Barta's bound for the XXZ model on a 16-site fragment of the triangular lattice

For 16 spins 1/2, H = Σ (−SᵢˣSⱼˣ − SᵢʸSⱼʸ + 0.5 SᵢᶻSⱼᶻ) over 27 bonds: the path 4–5–…–8, the path 9–10–…–13, 1–2, 1–4, 2–4, 2–5, 3–7, 3–8, 4–10, 4–11, 5–11, 5–12, 6–12, 6–13, 7–13, 9–14, 10–14, 12–15, 13–15, 13–16, 15–16. Bound the lowest energy E with total Sᶻ = 0, and the step from E to the lowest energy with Sᶻ = 1.

Bounds are rounded outwards (lower ones down, upper ones up) unless marked “about”, and the stars' minima are rounded down. Errors and the step's range come from the printed bounds.

Every exchange element is −1/2, though the graph has odd loops, so E ≥ min Hψ/ψ for any ψ > 0 on the 12,870 configurations with 8 spins down. If a counts antiparallel bonds, ψ = 1 has Hψ/ψ = 3.375 − 0.75a. As a is at most 20 and averages 27×2×8×8/(16×15) = 72/5, −11.625 ≤ E ≤ −7.425.

Take ψ = tᵃ with t = 1.17. Exchanging an antiparallel bond's spins adds −½t^(the change in a) to the diagonal energy. The worst configuration at each a:
a | configurations | down spins of the worst | Hψ/ψ
20 | 8 | {2,3,4,6,9,11,13,15} | −1.625 − ½(2 + 6t⁻¹ + 8t⁻² + 4t⁻³) ≥ −9.360
19 | 162 | {1,3,5,7,9,10,12,15} | −1.375 − ½(t + 4 + 6t⁻¹ + 6t⁻² + 2t⁻³) ≥ −9.341
18 | 790 | {2,3,4,6,9,10,13,15} | −1.125 − ½(t² + t + 7 + 7t⁻¹ + 2t⁻²) ≥ −9.617
17 | 1648 | {1,3,5,6,9,10,12,15} | −0.875 − ½(2t² + 3t + 6 + 4t⁻¹ + 2t⁻²) ≥ −9.439
16 | 1902 | {2,3,4,7,9,10,13,15} | −0.625 − ½(6t² + 2t + 4 + 4t⁻¹) ≥ −9.612
15 | 2152 | {1,3,5,8,9,11,12,15} | −0.375 − ½(t⁴ + t³ + 4t² + 3t + 4 + 2t⁻¹) ≥ −9.461
14 | 1992 | {2,3,5,8,9,11,12,15} | −0.125 − ½(t⁴ + 2t³ + 5t² + 3t + 3) ≥ −9.341
13 | 1536 | {1,2,6,7,9,12,13,14} | 0.125 − ½(4t³ + 6t² + 3) ≥ −8.685
12 | 1204 | {2,5,6,7,9,12,13,14} | 0.375 − ½(t⁴ + 3t³ + 7t² + t) ≥ −8.341
11 | 724 | {1,6,7,9,12,13,14,15} | 0.625 − ½(2t⁵ + t⁴ + 2t³ + 4t² + 2t) ≥ −8.014
10 | 386 | {4,5,6,7,10,11,12,13} | 0.875 − ½(2t⁴ + 2t³ + 6t²) ≥ −6.708
9 | 192 | {2,3,4,5,7,8,10,11} | 1.125 − ½(2t⁵ + t⁴ + 2t³ + 3t² + t) ≥ −6.245
8 | 92 | {1,2,3,4,7,8,10,11} | 1.375 − ½(2t⁵ + 2t⁴ + 3t² + t) ≥ −5.330
7 | 64 | {1…8} | 1.625 − ½(2t⁵ + t⁴ + 4t³) ≥ −4.708
6 | 16 | {1,2,4,5,6,10,11,12} | 1.875 − ½(3t⁴ + t³ + 2t²) ≥ −3.106
3 | 2 | {1,2,4,5,9,10,11,14} | 2.625 − ½(2t⁵ + t⁴) ≥ −0.505
So E ≥ −9.617. Raising t worsens the row a = 16, and lowering it a = 18. Numerically, those values of a hold 20% and 24% of the true state's weight.

For comparison, a star of d bonds with Sᶻ = m has its lowest level at −Δ/4 − ½√((d+1)²/4 + (Δ² − 1)m²) if |m| ≤ (d − 1)/2, where Δ = 0.5 is the zz coupling. Its polarized states, at Δd/4, lie higher. H is half the sum of the stars of 2, 3, 4 and 5 bonds around every site, with the minima −0.125 − ½√(1.5² − 0.75×0.5²), −0.125 − 4/4, −0.125 − ½√(2.5² − 0.75×0.5²) and −0.125 − 6/4, so E ≥ ½(−6×0.844 − 2×1.125 − 4×1.357 − 4×1.625) = −9.621.

The eigenvector certifies −8.64838 ≤ E ≤ −8.64837. Barta's and Rayleigh's bounds, each optimized, with parameters counted after symmetry and errors relative to that upper end:
  tᵃ (1 parameter): −9.616 (11%) and −8.386 (3.0%)
  a factor per bond (13 parameters, 0.3 s): −9.155 (5.9%) and −8.568 (0.93%)
  + pairs at distance 2 (27 parameters, 0.6 s): −8.879 (2.7%) and −8.633 (0.18%)
  + all pairs (43 parameters, 0.7 s): −8.789 (1.6%) and −8.6462 (0.025%)
Rayleigh's best t is about 1.302, and at its unrounded value Barta's bound is about −11.5.

With 7 spins down, such functions give [−8.647, −8.4836]. So by them alone the step lies between −8.647 + 8.6462 = −0.0008 and −8.4836 + 8.789 = 0.3054, which doesn't even show its sign. That sector's eigenvector certifies [−8.48621, −8.48620], and the two eigenvectors narrow the difference to [0.16216, 0.16218].